Weighted clusters for the transverse-field Ising antiferromagnet on the centred pyrochlore lattice, J = (0.3, 1), h = 0.8

Spins 1/2 with Pauli matrices X, Y, Z sit on the infinite centred pyrochlore lattice (an extra site inside every tetrahedron). Its 3D cell has six sites (A1 to A4, B1, B2), and A2(0,1,0) is A2 shifted by (0,1,0) cells. Each cell's 20 bonds form two symmetry classes:
class 1, J₁ = 0.3: A1–A2, A1–A2(0,1,0), A1–A3, A1–A3(1,0,0), A1–A4, A1–A4(0,0,−1), A2–A3, A2–A3(1,−1,0), A2–A4, A2–A4(0,−1,−1), A3–A4, A3–A4(−1,0,−1) (making a connected net)
class 2, J₂ = 1: A1–B1, A1–B2, A2–B1(0,−1,0), A2–B2, A3–B1(−1,0,0), A3–B2, A4–B1(0,0,1), A4–B2 (spokes, making a connected net)
H = Σ J ZᵢZⱼ − h Σ Xᵢ counts each bond once, with h = 0.8. Bound the ground-state energy per site, e.

Bounds are rounded outwards (lower ones down, upper ones up). Gaps and percentages come from the printed numbers.

Let z₁, z₂ be the means of ⟨ZZ⟩ over each class and x(A), x(B) those of ⟨X⟩ over each letter's sites. Then e = 0.6 z₁ + (4/3)z₂ − (8/15)x(A) − (4/15)x(B). A site's X term anticommutes with its half of its bonds, of norm 1.9 at an A site and 2 at a B site. Their squares add, so e ≥ −(2/3)√(0.8² + 1.9²) − (1/3)√(0.8² + 2²) ≥ −2.0924.

Any state bounds e from above. These repeat a unit along the given cell vectors, perhaps with commuting or disjoint gates on top, so that interval arithmetic can evaluate them on the infinite lattice.
optimized unit | repeated by | e ≤
six unentangled spins | (1,0,0) (0,1,0) (0,0,1) | −1.0588
six spins with 20 commuting gates exp(−iθSᶻSᶻ), one a bond, in local axes | (1,0,0) (0,1,0) (0,0,1) | −1.0838
one 12-site cluster | (1,0,0) (0,1,2) (0,1,0) | −1.0765
one 12-site cluster joined by two 4-site gates | (1,0,0) (1,−1,1) (0,1,1) | −1.0916

For Anderson's cluster bound, spread one cell's total couplings, 3.6 for z₁, 8 for z₂, −3.2 for x(A) and −1.6 for x(B), over the matching terms in a cluster, to make an operator W. Averaged over its symmetry copies, ⟨W⟩ = 6e in the ground state, so e ≥ λ/6 for its lowest eigenvalue λ. The weights can be tuned, and other terms added with weights that cancel over equivalent places, since neither changes that average. These are six of 49 clusters tried with tuned weights, each the best trade-off of bound and simplicity in its size range, except III, picked as a weaker contrast:
I, B1 with its four neighbours: B1, A1, A2(0,1,0), A3(1,0,0), A4(0,0,−1)
II, a triangle with four of its ten neighbours: A1, A2, B2, A3, A4, B1, B1(0,−1,0)
III, a class-1 tetrahedron with four of its 17 neighbours: A1, A2, A3, A4, B1, B1(−1,0,0), B1(0,−1,0), B1(0,0,1)
IV, B1 with its four neighbours and four further sites: B1, A1, A2(0,1,0), A3(1,0,0), A4(0,0,−1), B2, B2(1,0,0), B2(0,1,0), B2(0,0,−1)
V, a triangle with six of its ten neighbours and two further sites: A1, A2, B2, A3, A4, B1, B1(0,−1,0), A1(0,−1,0), A2(0,1,0), B1(−1,0,0), B1(0,0,1)
VI, a triangle with its ten neighbours: A1, A2, B2, A3, A4, B1, B1(0,−1,0), A1(0,−1,0), A2(0,1,0), A3(1,0,0), A4(0,0,−1), A3(1,−1,0), A4(0,−1,−1)

The table has certified lower bounds on e, with the number of free weights in brackets. The gap is from a row's best bound to the best trial state's energy, relative to that energy's magnitude, 1.0916.
cluster | sites | bonds by class | equal weights | tuned weights | added pair terms | added three-site terms | gap | seconds
I | 5 | 6+4 | −1.1352 | none free | none free | none free | 4.0% | <0.1
II | 7 | 6+6 | −1.2233 | −1.1080 (6) | −1.1048 (17) | −1.1006 (59) | 0.82% | 1
III | 8 | 6+4 | −1.6724 | none free | none free | none free | 53% | <0.1
IV | 9 | 6+8 | −1.2436 | −1.1050 (2) | −1.1030 (4) | −1.1002 (6) | 0.79% | 0.6
V | 11 | 8+10 | −1.2131 | −1.1040 (11) | −1.0999 (46) | −1.0981 (233)* | 0.60% | 58
VI | 13 | 18+12 | −1.1247 | −1.1008 (14) | −1.0984 (52) | not run | 0.62% | 48
A * marks a search that stopped early. On V, tuned weights close 90% of the gap from −1.2131, added pair terms 3.4% and added three-site terms 1.5%. The 7 sites of II beat the 8 of III by 0.5718.

Number the sites of IV from 1 to 9. Each row's terms share its weight evenly.
for | terms | equal weight | mean in a ground state of that W | tuned weight
z₁ | 2–3, 2–4, 2–5, 3–4, 3–5, 4–5 | 3.6 | −0.048 | 3.6
z₂ | 1–2, 1–3, 1–4, 1–5 | 4 | −0.337 | 6.8
z₂ | 2–6, 3–8, 4–7, 5–9 | 4 | −0.724 | 1.2
x(A) | 2, 3, 4, 5 | −3.2 | 0.634 | −3.2
x(B) | 1 | −0.32 | 0.534 | −1.5
x(B) | 6, 7, 8, 9 | −1.28 | 0.663 | −0.1
Equal weights let z₂ be −0.724 on 2–6 but −0.337 on the equivalent 1–2. Tuning gives these two terms the weights 0.30 and 1.7, and both means become −0.496 in a mixture of the tuned W's lowest states. With these rounded weights, interval Cholesky factorization proves W ≥ −6.6303, so e ≥ −1.1051. The table's −1.1050 comes from a separate certificate, with the weights tuned to seven decimals.

That optimum still tells apart operators that the lattice makes equivalent. Added terms equalize the set below, the best of up to four tried, using one of the two further free weights.
added terms | mean beforehand | weight
Y₁Y₂, Y₁Y₃, Y₁Y₄, Y₁Y₅ | 0.230 | 0.4
Y₂Y₆, Y₃Y₈, Y₄Y₇, Y₅Y₉ | 0.178 | −0.4
The six earlier weights are now 3.6, 7.4, 0.6, −3.2, −1.6, 0. With this rounding, W ≥ −6.6181, so e ≥ −1.1031, a gain of 0.002. The table's −1.1030 comes from a separate certificate, with all four free weights tuned to seven decimals.

The best lower bound is the table's entry for V with added three-site terms, whose certificate isn't printed. So −1.0981 ≤ e ≤ −1.0916, which is 0.0328 to 0.0393 below the unentangled state's −1.0588.
uncertified mean | optimum of cluster V | best trial state | difference × coefficient in e
z₁ | 0.2277 | 0.2602 | 0.0195
z₂ | −0.4991 | −0.5206 | −0.0287
x(A) | 0.8069 | 0.7970 | 0.0053
x(B) | 0.5178 | 0.4819 | 0.0096
The last column adds up to 0.0057, which differs from cluster V's gap of 0.0065 as its optimum's means are only approximate.

Retuning cluster V, without added terms, at other values of h gives these bounds, beside its uncertified means:
h | e ≥ | z₁ | z₂ | x(A) | x(B)
0.2 | −0.7796 | 0.69 | −0.84 | 0.51 | 0.07
0.4 | −0.8651 | 0.50 | −0.73 | 0.64 | 0.18
0.6 | −0.9731 | 0.35 | −0.62 | 0.73 | 0.33
1 | −1.2561 | 0.11 | −0.39 | 0.87 | 0.67
1.2 | −1.4229 | 0.05 | −0.32 | 0.90 | 0.77
1.6 | −1.7794 | −0.01 | −0.23 | 0.94 | 0.87
Used as a trial state at another h, the original ground state has energy e + (−(2/3)x(A) − (1/3)x(B))(h − 0.8), which can't be below that row's bound. Since e ≤ −1.0916, h = 1 gives (2/3)x(A) + (1/3)x(B) ≤ (−1.2561 + 1.0916)/(−0.2) ≤ 0.823 and h = 0.6 gives (2/3)x(A) + (1/3)x(B) ≥ (−0.9731 + 1.0916)/0.2 ≥ 0.592.